Ground-state bootstrap of coupled anharmonic modes

On the whole of ℝ², with ħ = 1, H = ½(p_x² + p_y²) + V and
  V = −2x² + x⁴ + 0.5y⁴ + 0.5x³y − 0.1xy.
Bound the ground energy E₀ on both sides.

Bounds, including derived ones, are rounded outwards (lower ones down, upper ones up). Widths and growth factors come from the printed numbers, and keep two significant digits.

The ground state is invariant under (x, y) → (−x, −y). The partial derivatives of V are
  V_x = 4x³ + 1.5x²y − 4x − 0.1y
  V_y = 0.5x³ + 2y³ − 0.1x
Stationarity, ⟨[H, O]⟩ = 0, gives
  O = xp_x: ⟨p_x²⟩ = 4⟨x⁴⟩ + 1.5⟨x³y⟩ − 4⟨x²⟩ − 0.1⟨xy⟩
  O = yp_y: ⟨p_y²⟩ = 0.5⟨x³y⟩ + 2⟨y⁴⟩ − 0.1⟨xy⟩
  O = xp_y − yp_x: 0.5⟨x⁴⟩ − 4⟨x³y⟩ − 1.5⟨x²y²⟩ + 2⟨xy³⟩ − 0.1⟨x²⟩ + 4⟨xy⟩ + 0.1⟨y²⟩ = 0
So E₀ = ⟨ε⟩, with ε = 3x⁴ + 1.5x³y + 1.5y⁴ − 4x² − 0.2xy.

Every state has ⟨O†O⟩ ≥ 0, and the ground state also has ⟨O†[H, O]⟩ ≥ 0, as O cannot lower its energy. For O = ∂_x + W, with a polynomial W, these are ⟨P⟩ ≥ 0 and ⟨N⟩ ≥ 0, where
  P = xV_x + W² − W_x, N = ½V_xx − 2WV_x + 0.5|∇W|², and likewise in the other variables.

From below:
  O = ∂_x + 0.5x + 0.3y: P₁ = 4x⁴ + 1.5x³y − 3.75x² + 0.2xy + 0.09y² − 0.5
  O = ∂_y + 0.3x + y: P₂ = 0.5x³y + 2y⁴ + 0.09x² + 0.5xy + y² − 1
  ε − 0.5P₁ − 0.5P₂ = x⁴ + 0.5x³y + 0.5y⁴ − 2.17x² − 0.55xy − 0.545y² + 0.75
This equals −0.65 + vᵀGv, where the positive pivots of G's Gaussian elimination show that it is a sum of squares:
  v = (y², xy, x², 1), G = [0.5, 0, −0.034, −0.2725; 0, 0.068, 0.25, −0.275; −0.034, 0.25, 1, −1.085; −0.2725, −0.275, −1.085, 1.4], pivots ≈ 0.50, 0.068, 0.079, 0.030
Hence E₀ ≥ −0.65.

From above:
  O = ∂_x + 2.25x + 0.057y: N₃ = −18x⁴ − 7.206x³y − 0.171x²y² + 24x² + 2.406xy + 0.0114y² + 0.5328745
  O = ∂_y + 0.057x + 2.16y: N₄ = −0.057x⁴ − 2.16x³y − 0.228xy³ − 8.64y⁴ + 0.0114x² + 0.432xy + 3y² + 2.3344245
  −ε − 0.172N₃ − 0.231N₄ = 0.109167x⁴ + 0.238392x³y + 0.029412x²y² + 0.052668xy³ + 0.49584y⁴ − 0.1306334x² − 0.313624xy − 0.6949608y² − 0.6309064735
This equals −1.02 + vᵀGv:
  v = (y², xy, x², 1), G = [0.49584, 0.026334, −0.065, −0.3474804; 0.026334, 0.159412, 0.119196, −0.156812; −0.065, 0.119196, 0.109167, −0.0653167; −0.3474804, −0.156812, −0.0653167, 0.3890935265], pivots ≈ 0.50, 0.16, 0.0054, 0.022
Hence E₀ ≤ 1.02.

Give weight 1 to x and y and weight 2 to each momentum. Both conditions, for all O up to a total weight, and stationarity, for products of two such O, form a semidefinite program in the moments. Its least and greatest ⟨H⟩ bound E₀, and its duals are checked exactly. The width between the bounds is relative to the zero-point energy, E₀ − min V ≈ 1.60.

constraints | free moments | lower | upper | width | seconds
⟨V⟩ with position moments only | 8 | −1.2304 | none | — | 0.01
weight 2, without ⟨O†[H, O]⟩ ≥ 0 | 7 | −0.62 | none | — | 0.01
weight 2 (8 operators) | 7 | −0.62 | 0.86 | 0.93 | 0.03
weight 3 (16 operators) | 15 | 0.326 | 0.61 | 0.18 | 0.04
weight 4 (30 operators) | 24 | 0.36780 | 0.447 | 0.050 | 0.1
weight 5 (50 operators) | 39 | 0.3682675 | 0.36858 | 2.0×10⁻⁴ | 0.4
weight 6 (80 operators) | 55 | 0.36827409 | 0.3682767 | 1.6×10⁻⁶ | 2
weight 7 (120 operators) | 79 | 0.36827425 | 0.36827428 | 1.9×10⁻⁸ | 8

Trial states give E₀ ≤ 0.400 (Hartree product) and E₀ ≤ 0.36827426 (44 oscillator states a variable). The bootstrap's upper bound passes the first at weight 5.

With constraints left out at weight 5, each bound's distance from the opposite end of the best interval, [0.36827425, 0.36827426], grows by the factor in brackets:

restriction | lower | upper
no product of two momenta | 0.36755 (×110) | 0.453 (×280)
no O above weight 2 mixes variables | 0.3636 (×690) | 0.433 (×210)
⟨O†O⟩ only to weight 4 | 0.368211 (×9.4) | 0.382 (×45)
no O of weight 5 acts on x | 0.36781 (×69) | 0.445 (×250)
no O of weight 5 acts on y | 0.368201 (×11) | 0.3762 (×26)

The same constraints bound other means. The further columns are uncertified.

mean of | certified at weight 5 | a loose optimum at weight 2, without ⟨O†[H, O]⟩ ≥ 0 | Hartree product state
x² | [0.62169, 0.62188] | 1.20 | 0.58
y² | [0.38225, 0.38228] | 0.61 | 0.36
xy | [−0.10917, −0.10908] | −0.36 | 0 within 10⁻⁴
x⁴ | [0.83032, 0.83067] | 1.47 | 0.73
p_x² | [0.60346, 0.60403] | 0.25 | 0.60

The covariance of x and y is in [−0.10917, −0.10908], so they are anticorrelated. O = x − 0.27y − 0.12x³ − 0.01xy² has zero mean, ⟨O[H, O]⟩ ≤ 0.3631 and ⟨O²⟩ ≥ 0.516, so E₁ − E₀ ≤ 0.704 (diagonalization gives 0.694). The harmonic approximation min V + ½Σω, with min V ≈ −1.230 and ω ≈ 1.49, 3.07, gives 1.05, which is provably too high.